Solvable potentials from below for a quadratic-plus-quartic potential in two dimensions

(a) A particle in two dimensions has H = −∇² + V with V = r⁴ − 9r² (ħ²/2m = 1). E₀ < E₁ < … are its levels with angular momentum ℓ = 3. Bound the first levels from below, each by its own solvable potential, and enclose the spacing E₁ − E₀.
(b) As in (a), with V = 4r⁴ − 9r².
(c) As in (a), with V = 9r⁴ − 9r².

Bounds are rounded outwards (lower ones down, upper ones up). Percentages and bounds on E₁ − E₀ come from the rounded numbers as printed.

(a) Writing ψ = r³e^(3iθ)f(r) makes f a radial function in 8 dimensions, with ∇²f = f″ + 7f′/r and weight r⁷.

By the min–max principle, V ≥ V₀ + C everywhere puts each level at least C above the matching level of V₀. The best V₀ can differ for each n.

Level n = 0. The harmonic potential V₀ = r² has levels eₙ = 4n + 8. Since
  V − V₀ + 25 = r⁴ − 10r² + 25 = (r² − 5)² ≥ 0
min–max gives E₀ ≥ 8 − 25 = −17.

Level n = 1. With the same comparison to V₀ = r², min–max gives E₁ ≥ 12 − 25 = −13.

Level n = 2. With the same comparison to V₀ = r², min–max gives E₂ ≥ 16 − 25 = −9.

Upper bounds. The eigenvalues of H on any two-dimensional subspace, its Ritz values, lie above E₀ and E₁ in turn. Take φ = r⁴ e^(−r²) and the orthogonal χ = (r² − 4)φ. Matrix elements are taken as (g, Hh) = ∫(g′h′ + Vgh). Averaging over the normalized φ², ⟨rⁿ⁺²⟩/⟨rⁿ⟩ = (n + 16)/4, so ⟨1/r²⟩ = 2/7, ⟨r²⟩ = 4, ⟨r⁴⟩ = 18, ⟨r⁶⟩ = 90 and ⟨r⁸⟩ = 495. Then
  (φ, Hφ) = ⟨r⁴ − 5r² − 16 + 16/r²⟩ = 18 − 20 − 16 + 32/7 = −94/7
  (φ, Hχ) = ⟨r⁶ − 9r⁴ + 88 − 64/r²⟩ = 90 − 162 + 88 − 128/7 = −16/7
  (χ, Hχ) = ⟨r⁸ − 13r⁶ + 32r⁴ + 116r² − 448 + 256/r²⟩ = 495 − 1170 + 576 + 464 − 448 + 512/7 = −69/7
  ‖χ‖² = ⟨r⁴ − 8r² + 16⟩ = 18 − 32 + 16 = 2
The Ritz values solve (E + 94/7)(E + 69/14) = 128/49, so E₀ ≤ −257/28 − √((17/4)² + 128/49) < −13.7 and E₁ ≤ −257/28 + √((17/4)² + 128/49) < −4.6.

So −17.0 ≤ E₀ ≤ −13.7 and −13.0 ≤ E₁ ≤ −4.6, which gives 0.7 ≤ E₁ − E₀ ≤ 12.4. Numerically (not certified) the levels are −13.87, −5.08 and 3.73, so the lower bounds −17.0, −13.0 and −9.0 miss by 36%, 90% and 145% of the first spacing.

(b) Level n = 0. The harmonic potential V₀ = 4r² has levels eₙ = 2(4n + 8). Since
  V − V₀ + 53/5 = 4r⁴ − 13r² + 53/5 = 4(r² − 13/8)² + 3/80 ≥ 0
min–max gives E₀ ≥ 16 − 53/5 = 27/5.

Level n = 1. The harmonic potential V₀ = 9r² has levels eₙ = 3(4n + 8). Since
  V − V₀ + 81/4 = 4r⁴ − 18r² + 81/4 = 4(r² − 9/4)² ≥ 0
min–max gives E₁ ≥ 36 − 81/4 = 63/4.

Level n = 2. With the same comparison to V₀ = 9r², min–max gives E₂ ≥ 48 − 81/4 = 111/4.

Upper bounds. Take φ = r² e^(−2r²) and the orthogonal χ = (r² − 3/2)φ. Averaging over the normalized φ², ⟨rⁿ⁺²⟩/⟨rⁿ⟩ = (n + 12)/8, so ⟨1/r²⟩ = 4/5, ⟨r²⟩ = 3/2, ⟨r⁴⟩ = 21/8, ⟨r⁶⟩ = 21/4 and ⟨r⁸⟩ = 189/16. Then
  (φ, Hφ) = ⟨4r⁴ + 7r² − 16 + 4/r²⟩ = 21/2 + 21/2 − 16 + 16/5 = 41/5
  (φ, Hχ) = ⟨4r⁶ + r⁴ − 69r²/2 + 32 − 6/r²⟩ = 21 + 21/8 − 207/4 + 32 − 24/5 = −37/40
  (χ, Hχ) = ⟨4r⁸ − 5r⁶ − 44r⁴ + 415r²/4 − 60 + 9/r²⟩ = 189/4 − 105/4 − 231/2 + 1245/8 − 60 + 36/5 = 333/40
  ‖χ‖² = ⟨r⁴ − 3r² + 9/4⟩ = 21/8 − 9/2 + 9/4 = 3/8
The Ritz values solve (E − 41/5)(E − 111/5) = 1369/600, so E₀ ≤ 76/5 − √(7² + 1369/600) < 8.1 and E₁ ≤ 76/5 + √(7² + 1369/600) < 22.4.

So 5.4 ≤ E₀ ≤ 8.1 and 15.7 ≤ E₁ ≤ 22.4, which gives 7.6 ≤ E₁ − E₀ ≤ 17.0. Numerically (not certified) the levels are 7.92, 21.94 and 37.53, so the lower bounds 5.4, 15.7 and 27.7 miss by 18%, 45% and 70% of the first spacing.

(c) Level n = 0. The harmonic potential V₀ = 49r²/4 has levels eₙ = (7/2)(4n + 8). Since
  V − V₀ + 101/8 = 9r⁴ − 85r²/4 + 101/8 = 9(r² − 85/72)² + 47/576 ≥ 0
min–max gives E₀ ≥ 28 − 101/8 = 123/8.

Level n = 1. The harmonic potential V₀ = 16r² has levels eₙ = 4(4n + 8). Since
  V − V₀ + 139/8 = 9r⁴ − 25r² + 139/8 = 9(r² − 25/18)² + 1/72 ≥ 0
min–max gives E₁ ≥ 48 − 139/8 = 245/8.

Level n = 2. The harmonic potential V₀ = 25r² has levels eₙ = 5(4n + 8). Since
  V − V₀ + 289/9 = 9r⁴ − 34r² + 289/9 = 9(r² − 17/9)² ≥ 0
min–max gives E₂ ≥ 80 − 289/9 = 431/9.

Upper bounds. Take φ = r e^(−5r²/2) and the orthogonal χ = (r² − 1)φ. Averaging over the normalized φ², ⟨rⁿ⁺²⟩/⟨rⁿ⟩ = (n + 10)/10, so ⟨1/r²⟩ = 5/4, ⟨r²⟩ = 1, ⟨r⁴⟩ = 6/5, ⟨r⁶⟩ = 42/25 and ⟨r⁸⟩ = 336/125. Then
  (φ, Hφ) = ⟨9r⁴ + 16r² − 10 + 1/r²⟩ = 54/5 + 16 − 10 + 5/4 = 361/20
  (φ, Hχ) = ⟨9r⁶ + 7r⁴ − 36r² + 13 − 1/r²⟩ = 378/25 + 42/5 − 36 + 13 − 5/4 = −73/100
  (χ, Hχ) = ⟨9r⁸ − 2r⁶ − 53r⁴ + 65r² − 16 + 1/r²⟩ = 3024/125 − 84/25 − 318/5 + 65 − 16 + 5/4 = 3741/500
  ‖χ‖² = ⟨r⁴ − 2r² + 1⟩ = 6/5 − 2 + 1 = 1/5
The Ritz values solve (E − 361/20)(E − 3741/100) = 5329/2000, so E₀ ≤ 2773/100 − √((242/25)² + 5329/2000) < 18.0 and E₁ ≤ 2773/100 + √((242/25)² + 5329/2000) < 37.6.

So 15.3 ≤ E₀ ≤ 18.0 and 30.6 ≤ E₁ ≤ 37.6, which gives 12.6 ≤ E₁ − E₀ ≤ 22.3. Numerically (not certified) the levels are 17.84, 37.21 and 58.84, so the lower bounds 15.3, 30.6 and 47.8 miss by 13%, 34% and 57% of the first spacing.